Proving the ground-state spin of a seven-site piece of the triangular lattice as a site energy varies

The sites, with one orbital each, lie on a triangular grid:

     1
   2   3
 4   5   6   7

The 10 nearest-neighbour bonds are 1–2–3, 4–5–6–7, 1–3, 2–4, 2–5, 3–5 and 3–6. The Hamiltonian is H = −Σ tᵢⱼhᵢⱼ + U Σ nᵢ↑nᵢ↓, where hᵢⱼ = Σσ (c†ᵢσ cⱼσ + h.c.) hops along a bond. The hopping tᵢⱼ is 2 on 3–5, and 1 on the other bonds, with U = 8.

Let H(λ) be this Hamiltonian with the energy of site 2 lowered by λ. E(S) is the finite model's lowest energy with four electrons and total spin S. Which spin is lowest at each point of 0 ≤ λ ≤ 1.5?

Lower bounds are rounded down, intervals where the spin is proved are rounded inwards, and those that contain a crossing outwards. Percentages come from the printed intervals.

Values on a grid prove nothing in between, but each E is a minimum of functions linear in λ, and so is concave. It therefore lies above the chord through any two lower bounds, between their points, and below the straight line ⟨H(λ)⟩ of any one trial state, whose slope is that state's occupation of the shifted sites, with a minus sign. The lower bounds below come from verified Cholesky factorizations (the numbers of multiplets are 196 for S = 0 and 210 for S = 1; 0.2 s in all), and the lines from the lowest state at each point, rounded upwards.

λ | E(0) ≥ | line above E(0) | E(1) ≥ | line above E(1) | other spins ≥
0 | −7.3667 | −7.3666 − 0.5351λ | −7.3964 | −7.3963 − 0.4893λ | −5.3345
0.5 | −7.6519 | −7.3489 − 0.6058λ | −7.6571 | −7.3801 − 0.5538λ | −5.5779
0.6 | −7.7132 | −7.3411 − 0.6201λ | −7.7132 | −7.3729 − 0.5668λ | −5.6327
0.8 | −7.8401 | −7.3212 − 0.6485λ | −7.8291 | −7.3547 − 0.5928λ | −5.7483
1.5 | −8.3281 | −7.2112 − 0.7445λ | −8.2754 | −7.2532 − 0.6814λ | −6.2159

The lines above E(0) from λ = 0.8 and 1.5 meet at λ ≈ 1.14583, at a height of −8.0643. The nearest rival chord, under E(1), is at −8.0496 there and clears both ends too, so S = 0 on that whole interval. Between λ = 0.8 and 0.6, the chord under E(1) minus the line −7.3212 − 0.6485λ above E(0) goes from 0.0109 to −0.0029, which gives S = 0 from 0.8 down to 0.643. The points were chosen one at a time, each near the middle of a long stretch that was still open. Using every interval's chords and the lines from its two ends, they decide this much:

point added | proved | share of the range left open
0 and 1.5 | S = 1 on (0, 0.19); S = 0 on (1.17, 1.5) | 65%
0.5 | S = 1 on (0, 0.54); S = 0 on (1.09, 1.5) | 37%
0.8 | S = 1 on (0, 0.56); S = 0 on (0.66, 1.5) | 6.7%
0.6 | S = 1 on (0, 0.595); S = 0 on (0.601, 1.5) | 0.40%

The triplet and the singlet cross somewhere in 0.595 ≤ λ ≤ 0.601. At λ = 0.6 their lines' slopes are −0.5668 and −0.6201, so raising λ favours the singlet.